A sum of squares for a Heisenberg magnet on a triangle with three tails

Site i has spin sᵢ and spin vector Sᵢ (ħ = 1). Enclose the lowest eigenvalue E₀ of
  (a) H = 2S₁·S₂ + 2S₁·S₃ + S₁·S₄ + 2S₂·S₃ + S₂·S₅ + S₃·S₆, with all spins 1/2
  (b) H = S₁·S₂ + S₁·S₃ + S₁·S₄ + S₂·S₃ + S₂·S₅ + S₃·S₆, with all spins 1/2

Bounds are rounded outwards (lower ones down, upper ones up). Percentages come from the rounded numbers as printed.

(a) The aim is to write the energy as a constant plus squares A†A, whose means cannot be negative. Write [i j] for 4Sᵢ·Sⱼ. For spins ½, [i j]² = 3 − 2[i j] and [i j][j k] + [j k][i j] = 2[i k]. H is unchanged by the site permutations (1 2 3)(4 5 6) and (1 2)(4 5). Average the ground state over the group that these generate, and write ≃ between operators that then have equal means. Let K = 4H ≃ 6[1 2] + 3[1 4], and take
  A₁ = 4 + [1 2] − 3[1 6] − 2[2 6]
    A₁² = 58 + 18[1 2] − 46[1 6] − 30[2 6] ≃ 58 + 18[1 2] − 76[1 5]
  A₂ = 19 + 4[1 3] + 4[2 3] + 5[3 6]
    A₂² = 532 + 120[1 3] + 120[2 3] + 140[3 6] + 32[1 2] + 40[1 6] + 40[2 6] ≃ 532 + 272[1 2] + 140[1 4] + 80[1 5]
Let W = A₁² + A₂², and compare it with the energy term by term:
operator | coefficient in W | in 48K
[1 2] | 18 + 272 = 290 | 288
[1 4] | 140 | 144
[1 5] | −76 + 80 = 4 | 0
1 | 58 + 532 = 590 | 0
So 48K ≃ W − 590 − 2[1 2] + 4[1 4] − 4[1 5]. As ⟨W⟩ ≥ 0 and each bracket is −3 or 1, 4E₀ ≥ (−590 − 2 − 12 − 4)/48 = −38/3 ≥ −12.6667.

For an upper bound, take 3a + 4b + 3c + 3d, where a = (1,2)(3,6)(4,5), b = (1,4)(2,5)(3,6), c = (1,3)(2,5)(4,6), d = (1,4)(2,3)(5,6) are products of singlets (↑↓ − ↓↑)/√2. Between two of them, Sᵢ·Sⱼ is −3/4 or 3/4 times the overlap if their bonds link i to j in an odd or even number of steps, and otherwise 0. So
  ⟨a|H|a⟩ = (3/4)(−2 − 1) = −9/4
  ⟨a|b⟩ = 1/2, ⟨a|H|b⟩ = (3/8)(−2 − 1 − 1 − 1) = −15/8
  ⟨a|c⟩ = 1/4, ⟨a|H|c⟩ = (3/16)(−2 − 2 − 1 + 2 − 1 − 1) = −15/16
  ⟨a|d⟩ = 1/4, ⟨a|H|d⟩ = (3/16)(−2 + 2 − 1 − 2 − 1 − 1) = −15/16
  ⟨b|H|b⟩ = (3/4)(−1 − 1 − 1) = −9/4
  ⟨b|c⟩ = 1/2, ⟨b|H|c⟩ = (3/8)(−2 − 1 − 1 − 1) = −15/8
  ⟨b|d⟩ = 1/2, ⟨b|H|d⟩ = (3/8)(−1 − 2 − 1 − 1) = −15/8
  ⟨c|H|c⟩ = (3/4)(−2 − 1) = −9/4
  ⟨c|d⟩ = 1/4, ⟨c|H|d⟩ = (3/16)(2 − 2 − 1 − 2 − 1 − 1) = −15/16
  ⟨d|H|d⟩ = (3/4)(−1 − 2) = −9/4
and ⟨H⟩ = [9·(−9/4) + 24·(−15/8) + 18·(−15/16) + 18·(−15/16) + 16·(−9/4) + 24·(−15/8) + 24·(−15/8) + 9·(−9/4) + 18·(−15/16) + 9·(−9/4)]/[9 + 24·(1/2) + 18·(1/4) + 18·(1/4) + 16 + 24·(1/2) + 24·(1/2) + 9 + 18·(1/4) + 9] = −2259/740 ≤ −3.0527.

Hence −3.1667 ≤ E₀ ≤ −3.0527, a gap of 3.7% of the trial energy's depth below the spectrum's mean (at 0). Numerically (uncertified) E₀ ≈ −3.0528, so the lower bound has over 99% of the slack.

(b) Average as before. Let K = 4H ≃ 3[1 2] + 3[1 4], and take
  A₁ = 2 + 7[1 6] + 6[2 6] + [3 6] + 4[4 6] + 4[5 6]
    A₁² = 358 − 70[1 6] − 48[2 6] + 2[3 6] − 16[4 6] − 16[5 6] + 84[1 2] + 14[1 3] + 56[1 4] + 56[1 5] + 12[2 3] + 48[2 4] + 48[2 5] + 8[3 4] + 8[3 5] + 32[4 5] ≃ 358 + 2[1 5] + 106[1 4] + 110[1 2]
Let W = A₁²:
operator | in W | in 36K
[1 2] | 110 | 108
[1 4] | 106 | 108
[1 5] | 2 | 0
1 | 358 | 0
So 36K ≃ W − 358 − 2[1 2] + 2[1 4] − 2[1 5]. Thus 4E₀ ≥ (−358 − 2 − 6 − 2)/36 = −92/9 ≥ −10.2223.

For an upper bound, take 5a − b − c, where a = (1,4)(2,5)(3,6), b = (1,5)(2,6)(3,4), c = (1,6)(2,4)(3,5). So
  ⟨a|H|a⟩ = (3/4)(−1 − 1 − 1) = −9/4
  ⟨a|b⟩ = 1/4, ⟨a|H|b⟩ = (3/16)(1 + 1 − 1 + 1 − 1 − 1) = 0
  ⟨a|c⟩ = 1/4, ⟨a|H|c⟩ = (3/16)(1 + 1 − 1 + 1 − 1 − 1) = 0
  ⟨b|H|b⟩ = (3/4)(0) = 0
  ⟨b|c⟩ = 1/4, ⟨b|H|c⟩ = (3/16)(1 + 1 − 1 + 1 − 1 − 1) = 0
  ⟨c|H|c⟩ = (3/4)(0) = 0
and ⟨H⟩ = [25·(−9/4)]/[25 − 10·(1/4) − 10·(1/4) + 1 + 2·(1/4) + 1] = −5/2 = −2.5.

Hence −2.5556 ≤ E₀ ≤ −2.5, a gap of 2.2% of the trial energy's depth below the spectrum's mean (at 0). Numerically E₀ ≈ −2.5000, so the lower bound has all of the slack.